Weighted clusters for a Kitaev-type model in a field on the hyperoctagon lattice, h = 0.1

Spins 1/2 with Pauli matrices σ = (X, Y, Z) sit on the infinite hyperoctagon lattice (the cubic three-coordinated net (10,3)-a). Its 3D cell has four sites (A1 to A4), and A4(1,0,0) is A4 shifted by (1,0,0) cells. Each cell's six bonds are equivalent, with K = 1: x-bonds A1–A2, A3–A4(1,0,0); y-bonds A1–A3(0,1,0), A2–A4; z-bonds A1–A4(0,0,−1), A2–A3.
H = Σ K σᵞᵢσᵞⱼ − h Σ (Xᵢ + Yᵢ + Zᵢ) counts each bond once, with h = 0.1. Here γ is the bond's own axis. Bound the ground-state energy per site, e.

Bounds are rounded outwards (lower ones down, upper ones up), and the levels in the term-by-term sum down; a tiny safety margin can shift even round values. Unless stated otherwise, gaps and percentages come from the printed numbers.

Let k be the mean of ⟨σᵞσᵞ⟩ over the bonds and m that of ⟨X + Y + Z⟩ over the sites. Then e = 1.5 k − 0.1 m. A symmetry that permutes the bonds' axes permutes X, Y and Z with them, by a rotation that includes time reversal if the permutation is odd. One bond is diagonal in Bell states, with levels −1, −1, 1, 1. X + Y + Z is ±√3. Term by term, e ≥ −(3/2) × 1 − 0.1733 = −1.6733.

Any state bounds e from above. These repeat a unit along the given cell vectors, perhaps with commuting or disjoint gates on top, so that interval arithmetic can evaluate them on the infinite lattice.
optimized unit | repeated by | e ≤
four unentangled spins | (1,0,0) (0,1,0) (0,0,1) | −0.5074
four spins with 6 commuting gates exp(−iθSᶻSᶻ), one a bond, in local axes | (1,0,0) (0,1,0) (0,0,1) | −0.7246
one 16-site cluster | (1,2,1) (1,1,−1) (1,0,1) | −0.7356
one 16-site cluster joined by four 4-site gates | (1,2,2) (1,2,0) (1,0,0) | −0.7499

For Anderson's cluster bound, spread one cell's total couplings, 6 for k and −0.4 for m, over the matching terms in a cluster, to make an operator W. Averaged over its symmetry copies, ⟨W⟩ = 4e in the ground state, so e ≥ λ/4 for its lowest eigenvalue λ. The weights can be tuned, and other terms added with weights that cancel over equivalent places, since neither changes that average. These are five of 16 clusters tried with tuned weights, each the best trade-off of bound and simplicity in its size range, except IV, picked as a weaker contrast:
I, A1 with its three neighbours: A1, A2, A3(0,1,0), A4(0,0,−1)
II, A1 with two of its three neighbours and four further sites: A1, A3(0,1,0), A4(0,0,−1), A2(0,1,0), A2(0,0,−1), A3(−1,0,−1), A4(1,1,0)
III, A1 with its three neighbours and four further sites: A1, A2, A3(0,1,0), A4(0,0,−1), A2(0,1,0), A2(0,0,−1), A3(−1,0,−1), A4(1,1,0)
IV, a bond with its four neighbours and two further sites: A1, A2, A3, A4, A3(0,1,0), A4(0,0,−1), A3(−1,0,−1), A4(1,1,0)
V, A1 with its three neighbours and six further sites: A1, A2, A3(0,1,0), A4(0,0,−1), A3, A4, A2(0,1,0), A2(0,0,−1), A3(−1,0,−1), A4(1,1,0)

The table has certified lower bounds on e, with the number of free weights in brackets. The gap is from a row's best bound to the best trial state's energy, relative to that energy's magnitude, 0.7499.
cluster | sites | bonds | equal weights | tuned weights | added one- and two-site terms | added three-site terms | gap | seconds
I | 4 | 3 | −0.9506 | −0.9294 (1) | −0.8707 (4) | none free | 16% | <0.1
II | 7 | 6 | −0.9257 | −0.9000 (5) | −0.8533 (69) | −0.8521 (224) | 14% | 15
III | 8 | 7 | −0.9518 | −0.8893 (7) | −0.8532 (104) | not run | 14% | 7
IV | 8 | 7 | −0.9787 | −0.8994 (7) | −0.8676 (104) | not run | 16% | 7
V | 10 | 9 | −0.9114 | −0.8657 (3) | −0.8252 (38) | not run | 10% | 26
On V, tuned weights close 28% of the gap from −0.9114 and added one- and two-site terms 25%.

Number the sites of V from 1 to 10. Each row's terms share its weight evenly.
for | terms | equal weight | mean in a ground state of that W | tuned weight
k | 1–2, 1–3, 1–4 | 2 | −0.448 | 3.4
k | 2–5, 2–6, 3–7, 3–10, 4–8, 4–9 | 4 | −0.620 | 2.6
m | 1 | −0.04 | 1.074 | −0.065
m | 2, 3, 4 | −0.12 | −0.871 | −0.186
m | 5, 6, 7, 8, 9, 10 | −0.24 | 1.381 | −0.149
Equal weights let k be −0.620 on 2–5 but −0.448 on the equivalent 1–2. Tuning gives these two terms the weights 0.43 and 1.1, and both means become −0.544 in a mixture of the tuned W's lowest states. With these rounded weights, interval Cholesky factorization proves W ≥ −3.4626, so e ≥ −0.8657.

That optimum still tells apart operators that the lattice makes equivalent. Added terms equalize the sets (a) and (b) in turn, each the best of up to four tried, using ten of the 35 further free weights.
set | added terms | mean just before its turn | weight
(a) | X₁, Y₁, Z₁ | 0.167 | −0.009
(a) | X₂, Y₃, Z₄ | −0.136 | −0.12
(a) | X₃, X₄, Y₂, Y₄, Z₂, Z₃ | 0.318 | 0.056
(a) | X₅, X₆, Y₇, Y₁₀, Z₈, Z₉ | 0.486 | 0.089
(a) | X₇, X₈, Y₅, Y₉, Z₆, Z₁₀ | 0.486 | 0.09
(a) | X₉, X₁₀, Y₆, Y₈, Z₅, Z₇ | −0.473 | −0.106
(b) | X₁Y₂, X₁Z₂, Y₁X₃, Z₁X₄, Y₁Z₃, Z₁Y₄ | 0.071 | 0.014
(b) | X₁Y₃, X₁Z₄, Y₁X₂, Z₁X₂, Y₁Z₄, Z₁Y₃ | 0.005 | −0.014
(b) | X₂Y₆, X₂Z₅, Z₄X₉, Y₃X₁₀, Y₃Z₇, Z₄Y₈ | 0.170 | 0.011
(b) | X₃Z₇, X₄Y₈, Y₄X₉, Z₃X₁₀, Y₂Z₅, Z₂Y₆ | 0.211 | 0.006
(b) | X₃Y₁₀, X₄Z₉, Z₂X₅, Y₂X₆, Y₄Z₈, Z₃Y₇ | 0.003 | −0.002
(b) | X₃Z₁₀, X₄Y₉, Z₃X₇, Y₄X₈, Y₂Z₆, Z₂Y₅ | 0.003 | −0.015
The five earlier weights are now 3.284, 2.716, −0.105, −0.206, −0.089. With this rounding, W ≥ −3.3015, so e ≥ −0.8254, a gain of 0.0403. With unrounded weights, the two steps bring 98% and 2% of the gain. The table's −0.8252 comes from a separate certificate, with all 38 free weights tuned to seven decimals.

The best lower bound is the table's entry for V with added one- and two-site terms, whose certificate isn't printed. So −0.8252 ≤ e ≤ −0.7499, which is 0.2425 to 0.3178 below the unentangled state's −0.5074. Diagonalizing 16 sites with periods (1,2,1) (1,0,1) (1,0,−1) gives an uncertified −0.8126.
uncertified mean | optimum of cluster V | best trial state | difference × coefficient in e
k | −0.5437 | −0.4936 | 0.0752
m | 0.0960 | 0.0953 | 0.0001
The last column adds up to 0.0753, which is cluster V's gap.

Retuning cluster III, without added terms, at other values of h gives these bounds, beside its uncertified means:
h | e ≥ | k | m
0.3 | −1.0047 | −0.53 | 0.69
0.5 | −1.1620 | −0.48 | 0.88
0.9 | −1.5754 | −0.34 | 1.18
Used as a trial state at another h, the original ground state has energy e + (−m)(h − 0.1), which can't be below that row's bound. Since e ≤ −0.7499, h = 0.5 gives m ≤ (−1.1620 + 0.7499)/(−0.4) ≤ 1.031.